First hole band in a continuum model of twisted bilayer WSe₂ at 3.7°

Take a moiré period of 5.1 nm and a mass of 0.43 mₑ, rounded so that a wave p = (h, j), in reciprocal vectors 60° apart, costs 179|p|² = 179(h² + hj + j²) meV. Summing over g = (1, 0), (−1, 1), (0, −1), and with illustrative couplings, one valley's holes see −16 Σ cos(g·r + 90°) in layer 1 and −16 Σ cos(g·r − 90°) in layer 2. Tunnelling out of layer 2 multiplies by −13 Σ exp(iq·r), over q = (−1/3, −1/3), (2/3, −1/3), (−1/3, 2/3). Bloch vector k has p = k + G + K in layer 1 and k + G − K in layer 2, with K = (1/3, 1/3). G is any reciprocal vector. With bands E₁(k) ≤ E₂(k) ≤ …, bound the first one's width W and the gap Δ = min E₂ − max E₁, and test whether the band is topological.

Bounds not marked as approximate are rounded outwards (lower ones down, upper ones up), scaled squared distances up and margins down. Percentages and bounds on W and Δ come from the printed numbers.

The potential is at least −41.6 and the tunnelling at most 39 in norm, so H ≥ 179|p|² − 80.6. Using that on the waves beyond a cutoff, in the Schur complement, gives a lower matrix to set against Ritz's. At Γ and ±K, combine each wave with its turns by 120°, which takes (1, 0) to (−1, 1), and by 240°, weighted by 1, ωᵐ and ω²ᵐ, with ω = exp(2πi/3). H conserves this rotation index m, and the waves with |p|² ≤ 1/3 give these small matrices:

k | m | layer: diagonal entry | size of coupling | lowest level ≤ | with more waves
Γ | 0 | 1: 179/3 − 16 cos 90° = 179/3; 2: 179/3 − 16 cos 90° = 179/3 | 26 | 33.7 | [32.56, 32.57]
Γ | 1 | 1: 179/3 − 16 cos 210° ≈ 73.52; 2: 179/3 − 16 cos 210° ≈ 73.52 | 13 | 60.6 | [56.26, 56.27]
Γ | 2 | 1: 179/3 − 16 cos 330° ≈ 45.81; 2: 179/3 − 16 cos 330° ≈ 45.81 | 13 | 32.9 | [32.47, 32.48]
K | 0 | 1: 179/3 − 16 cos 90° = 179/3; 2: 0 | 13√3 | −7.5 | [−9.5, −9.4]
K | 1 | 1: 179/3 − 16 cos 330° ≈ 45.81 | – | 45.9 | [42.2, 42.3]
K | 2 | 1: 179/3 − 16 cos 210° ≈ 73.52 | – | 73.6 | [68.4, 68.5]

Inversion with the layers swapped gives −K the levels of K, with the same m. In the whole zone |k| ≤ 1/√3, and one lower matrix serves for all levels below 44 if the omitted waves lie higher:

waves | omitted waves at least | upper − lower for E₁ and E₂ at the corners
24 | 179(√(13/3) − 1/√3)² − 80.6 ≈ 324 | up to about 0.16
42 | 179(√(19/3) − 1/√3)² − 80.6 ≈ 593 | up to about 0.00088

The symmetry k → −k, the rotations and a mirror with complex conjugation leave 1/12 of the zone, a triangle with corners Γ = (0, 0), M = (1/2, 0) and K = (1/3, 1/3). Cut it into cells, and let μ ≤ E₁ be the lower matrix's least eigenvalue. For any point c, μ − 179|k − c|² is concave in k, so its least value at the corners bounds the whole cell. With rounded entries, four triangles give E₁ ≥ −9.9:

corners | μ there | c | 179 × squared distance to c | least difference
Γ, M, (1/6, 1/6) | 32.4, −3.2, 2.5 | (0.4, 0.05) | 32.7, 1.4, 7.4 | −4.9
(1/6, 1/6), (1/3, 1/12), K | 2.5, −1.9, −9.5 | (0.33, 0.29) | 11.2, 7.6, 0.4 | −9.9
(1/3, 1/12), (5/12, 1/6), K | −1.9, −6.9, −9.5 | (0.33, 0.29) | 7.6, 2.2, 0.4 | −9.9
(1/3, 1/12), M, (5/12, 1/6) | −1.9, −3.2, −6.9 | (0.42, 0.17) | 4.1, 3.9, 0.1 | −7.1

From above, freeze each cell's lowest state at its centre. Its energy is convex in k, so the corners prove E₁ ≤ 35.2:

corners | frozen state's energy there
Γ, (1/4, 0), (1/12, 1/12) | 35.2, 8.8, 17.9
(1/12, 1/12), (1/4, 0), (1/6, 1/6) | 17.4, 9.4, 3.7
(1/6, 1/6), M, K | 3.6, 1.9, −7.7
(1/4, 0), M, (1/6, 1/6) | 8.1, −1.5, 5.7

E₂ is bounded from below like E₁, after adding to the lower matrix a large multiple of the projector on the centre's lowest state, which has rank one. Conversely, E₁ ≤ −9.491 at K, E₁ ≥ 32.477 at Γ and E₂ ≤ 20.338 at M, so Δ ≤ −12.139 and W ≥ 41.968. The slack is the distance to that, as a share of it. Now bisect the worst cell repeatedly, each half keeping its parent's bound if that is better. Here the corner values and distances aren't rounded.

triangles, at most | min E₁ ≥ | max E₁ ≤ | min E₂ ≥ | W ≤ | slack | time
4 | −9.8 | 35.2 | 16.6 | 45.0 | 7.2% | 95 ms
16 | −9.494 | 32.513 | 20.300 | 42.007 | 0.093% | 0.4 s

So 41.968 ≤ W ≤ 42.007 and −12.213 ≤ Δ ≤ −12.139 meV. The bands overlap in energy, so these bounds don't show that band 1 is separate, or decide its Chern number.

As the bias (half of which is added to layer 1, and half taken from the last layer) varies from its 0 meV, these are the lowest state's m and the least margin by which it lies below the next:

bias | Γ | K | −K
0 | 2, by 0.080 | 0, by 51 | 0, by 51
5 | 2, by 0.24 | 0, by 56 | 0, by 47
15 | 2, by 1.3 | 0, by 65 | 0, by 38
40 | 2, by 5.0 | 0, by 88 | 0, by 19
80 | 2, by 8.7 | 0, by 125 | 1, by 0.33

So bands 1 and 2 touch at −K between 40 and 80.